A spin glass with unequal bonds on the honeycomb lattice, repeating every 24 sites

The infinite honeycomb lattice consists of the integer points (x, y) with x − y not divisible by 3, with metric R² = x² + xy + y². Spins σ = ±1 have H = −Σ J σσ′, with bonds on the pairs at R² = 1. The couplings have periods (4,4) and (−3,6). A cell's sites are a (1,0), b (0,1), c (2,1), d (0,2), e (1,2), f (3,2), g (−1,3), h (1,3), i (2,3), j (4,3), k (−1,4), l (0,4), m (2,4), n (3,4), o (−2,5), p (0,5), q (1,5), r (3,5), s (−1,6), t (1,6), u (2,6), v (0,7), w (2,7), x (1,8). Two letters name a bond, which may cross into the next cell. Unless listed, J = 1.

Sample 1: J = −1 on as, hl, qt, tv; J = 2 on ab, br, ce, cv, fv, im, jo, ko, pq, wx; J = 3 on ao, bd, gw, jn, kl, ps, uw.
Sample 2: J = −1 on ao, hi, jo, lp; J = −2 on ab, pq; J = 2 on br, cs, de, fx, gw, nr, qt; J = 3 on as, cv, jn, tu, wx.
Sample 3: J = −1 on cv, dg, jn, kl; J = −2 on bd; J = 2 on ko, uw, wx; J = −3 on gw, mn, qt; J = 3 on ce, cs, lp.
Sample 4: J = −1 on ab, bd, de, fi, hl, mq, ps, uw; J = −2 on fx; J = 2 on ao, jn, jo, kl, qt; J = −3 on br, eh, gw; J = 3 on cs, gk, jx, lp, ru.

Bound each sample's ground-state energy per cell, E₀, over all configurations of the infinite lattice.

Per cell, E = −S + 2W, where S is the sum of the strengths |J|, and W is that sum over the broken (positive) terms. A loop with a negative product of J is frustrated: it must break a bond. If such loops are weighted so that those through each term add to at most its strength, their total weight is at most W. Those tried here repeat no letter, and loops must close in the infinite lattice.

Sample 1 has S = 60. Its shortest candidates have 6 terms (abdecs, aoklps, dehlkg, fvtuwx, himqpl, mnrutq), and the best weights give W ≥ 3.
The certificate puts weight 1 on aoklps, dehlkg, mnrutq. So E₀ ≥ −60 + 2·3 = −54.
Setting σ = +1 only on t breaks as, hl, tu, so W = 3 and E₀ = −54. A ground state can break terms with spare strength only at zero density, and here these are ab, ao, bd, br, ce, cs, cv, fi, fv, fx, gw, hi, im, jn, jo, jx, kl, ko, pq, ps, tv, uw, wx.

Sample 2 has S = 55. Its shortest candidates have 6 terms (abdecs, abrnjo, cehifv, cspqtv, gkojxw, himqpl), and the best weights give W ≥ 4.
The certificate puts weight 1 on abdecs, cspqtv, gkojxw, himqpl. So E₀ ≥ −55 + 2·4 = −47.
Setting σ = +1 only on a, p, s breaks cs, hi, jo, so W = 4 and E₀ = −47. Strength is spare on ab, ao, as, br, cv, de, dg, eh, fi, fv, fx, gw, jn, kl, mn, nr, qt, ru, tu, uw, wx.

Sample 3 has S = 52. Its shortest candidates have 6 terms (abdecs, abrnjo, aoklps, bdgwur, cehifv, gkojxw), and the best weights give W ≥ 4.
The certificate puts weight 1 on abdecs, bdgwur, cehifv, gkojxw. So E₀ ≥ −52 + 2·4 = −44.
Setting σ = −1 only on c, d, e, k, n, o, r, t, u, v, w, x, and reversing all spins with each step of (−3,6), breaks as, br, eh, gk, so W = 4 and E₀ = −44. Strength is spare on ao, ce, cs, fx, gw, hl, im, jn, kl, ko, lp, mn, mq, nr, pq, ps, qt, tu, tv, uw, wx.

Sample 4 has S = 58. Its shortest candidates have 6 terms (abdecs, aoklps, cspqtv, dehlkg, gkojxw, mnrutq), and the best weights give W ≥ 4.
The certificate puts weight 1 on abdecs, cspqtv, gkojxw, mnrutq. So E₀ ≥ −58 + 2·4 = −50.
Setting σ = +1 only on b, h, i, j, m, n, r, u, x, and reversing all spins with each step of (4,4), breaks de, ps, tu, wx, so W = 4 and E₀ = −50. Strength is spare on ao, br, cs, dg, eh, fi, fv, fx, gk, gw, hi, hl, im, jn, jo, jx, kl, lp, ru, uw.

All this took 0.2 s.